Is there a gap in a qubit chain with the move 1101 ↔ 1110?

Each site of an infinite chain has the states |0⟩, |1⟩, and H = Σhᵢ, where hᵢ acts on 4 consecutive sites as P₁ + P₂, with orthogonal projectors on
P₁: 3|1101⟩ − 2|1110⟩
P₂: the span of |0101⟩, |1001⟩
Bound Δ, the infimum of the positive spectrum over all finite defects and domain walls between zero-energy states.

All bounds are rounded outwards (lower ones down, upper ones up). The percentage width comes from the printed bounds.

The moves conserve the count N(1). Up to period 3, the repeating patterns on which no term acts are 0 and 1.

Upper bounds. H maps a finite defect in such patterns only to other shapes and positions of it, and any positive level among these is at least Δ (z is the Bloch phase per step, tried at ±1). A search of hundreds of defects for low levels gave these examples:
- …000 111 000… and …000 1101 000… form a closed class, which stays in place. On it 13H = [[4,−6], [−6,9]]. Here there is 1 zero mode, and the next level is 1.
- …111 0 111… only hops, in steps of 1. On it 13H = 13 − 6z − 6z⁻¹. At z = 1 this is 1/13.
- …000 11111 000… belongs to a closed class of 7 shapes, which stays in place. Here the lowest level is at most 0.00559875.

On 5 sites, h₁+h₂ splits the strings on which it acts into connected classes:
00101 (and 7 more with this spectrum): 1
01101 01110 (and 1 more with this spectrum): [[9,−6], [−6,4]]/13, eigenvalues 0, 1
11011 11101 11110: [[9,−6,0], [−6,13,−6], [0,−6,4]]/13, eigenvalues 0, 7/13, 19/13

On 7 sites, h₁+h₂+h₃+h₄ has these lowest classes:
0000101 (and 30 more with this spectrum): 1
0001101 0001110 (and 4 more with this spectrum): [[9,−6], [−6,4]]/13, eigenvalues 0, 1
0011011 0011101 0011110 (and 3 more with this spectrum): [[9,−6,0], [−6,13,−6], [0,−6,4]]/13, eigenvalues 0, 7/13, 19/13
0110111 0111011 0111101 0111110: [[9,−6,0,0], [−6,13,−6,0], [0,−6,13,−6], [0,0,−6,4]]/13, characteristic polynomial x(x − 1)(169x² − 338x + 97), eigenvalues 0, (13 − 6√2)/13, 1, (13 + 6√2)/13
1101001 1110001: [[22,−6], [−6,4]]/13, characteristic polynomial 13x² − 26x + 4, eigenvalues (13 − 3√13)/13, (13 + 3√13)/13
1101101 1101110 1110101 1110110 1111001 1111010 1111100: [[18,−6,−6,0,0,0,0], [−6,13,0,−6,0,0,0], [−6,0,26,0,−6,0,0], [0,−6,0,13,0,−6,0], [0,0,−6,0,17,0,0], [0,0,0,−6,0,13,−6], [0,0,0,0,0,−6,4]]/13, eigenvalues 0.00560, 0.376, 0.854, 1.09, …
1101111 1110111 1111011 1111101 1111110: [[9,−6,0,0,0], [−6,13,−6,0,0], [0,−6,13,−6,0], [0,0,−6,13,−6], [0,0,0,−6,4]]/13, characteristic polynomial x(169x² − 260x + 55)(169x² − 416x + 211), eigenvalues 0, (10 − 3√5)/13, (16 − 3√5)/13, (10 + 3√5)/13, (16 + 3√5)/13

Lower bounds. Let εₘ be the least nonzero level of m consecutive terms with open ends. Terms more than 3 apart commute, so their products are ≥ 0, and ‖h‖ ≤ 1. Squaring the block and adding its translates, as Knabe did, then gives Δ ≥ (mεₘ − 3²)/(m − 3), which no length below makes positive. More flexibly, a semidefinite program makes Σᵢⱼhᵢhⱼ/(m − |i − j|) − γΣhᵢ/m + Y⊗1 − 1⊗Y ≥ 0 on the block, where Y acts on the excited states of m − 1 terms, within each class of strings that they connect. Over all translates Y cancels and only distant products are missing, so H² ≥ γH and Δ ≥ γ.
m | largest matrix | εₘ ≥ | in the class of | unknowns in Y | γ | seconds
4 | 7 | 0.00559 | 1101101 | 39 | fails (≈ −0.88) | 0.07
5 | 12 | 0.00559 | 01101101 | 120 | fails (≈ −0.27) | 0.1
6 | 18 | 0.00559 | 001101101 | 342 | fails (≈ −0.25) | 0.2
7 | 30 | 0.00559 | 0001101101 | 916 | 0.000112 | 4
8 | 55 | 0.00559 | 00001101101 | 2524 | 0.00559873 | 9
9 | 88 | 0.00559 | 000001101101 | – | not run | 0.5

What mattered at m = 7. Each version of that inequality is limited by a worst block state (uncertified), whose products at distance 0, 1, … add up to about the best γ, in units of its energy. With Y = 0 it has 10, 11, 21, 21, 10, 18, 9% of its energy on successive terms (averaged over degenerate states), whereas Y forces equal shares.
version | % of its energy in the leading parts of h | products by distance | γ
Y = 0 | P₁: 94, P₂: 6 | 1.000, −0.145, 0.054, −1.577, ≈0, ≈0, ≈0 | none
no products beyond distance 3 | P₁: 77, P₂: 23 | 1.000, −0.224, 0.005, −1.018 | none
full | P₁: 91, P₂: 9 | 1.0000, −0.2731, 0.0267, −0.8145, 0.0323, 0.0009, 0.0277 | 0.000112

So 0.00559873 ≤ Δ ≤ 0.00559875, a width of under 0.001% of the upper bound.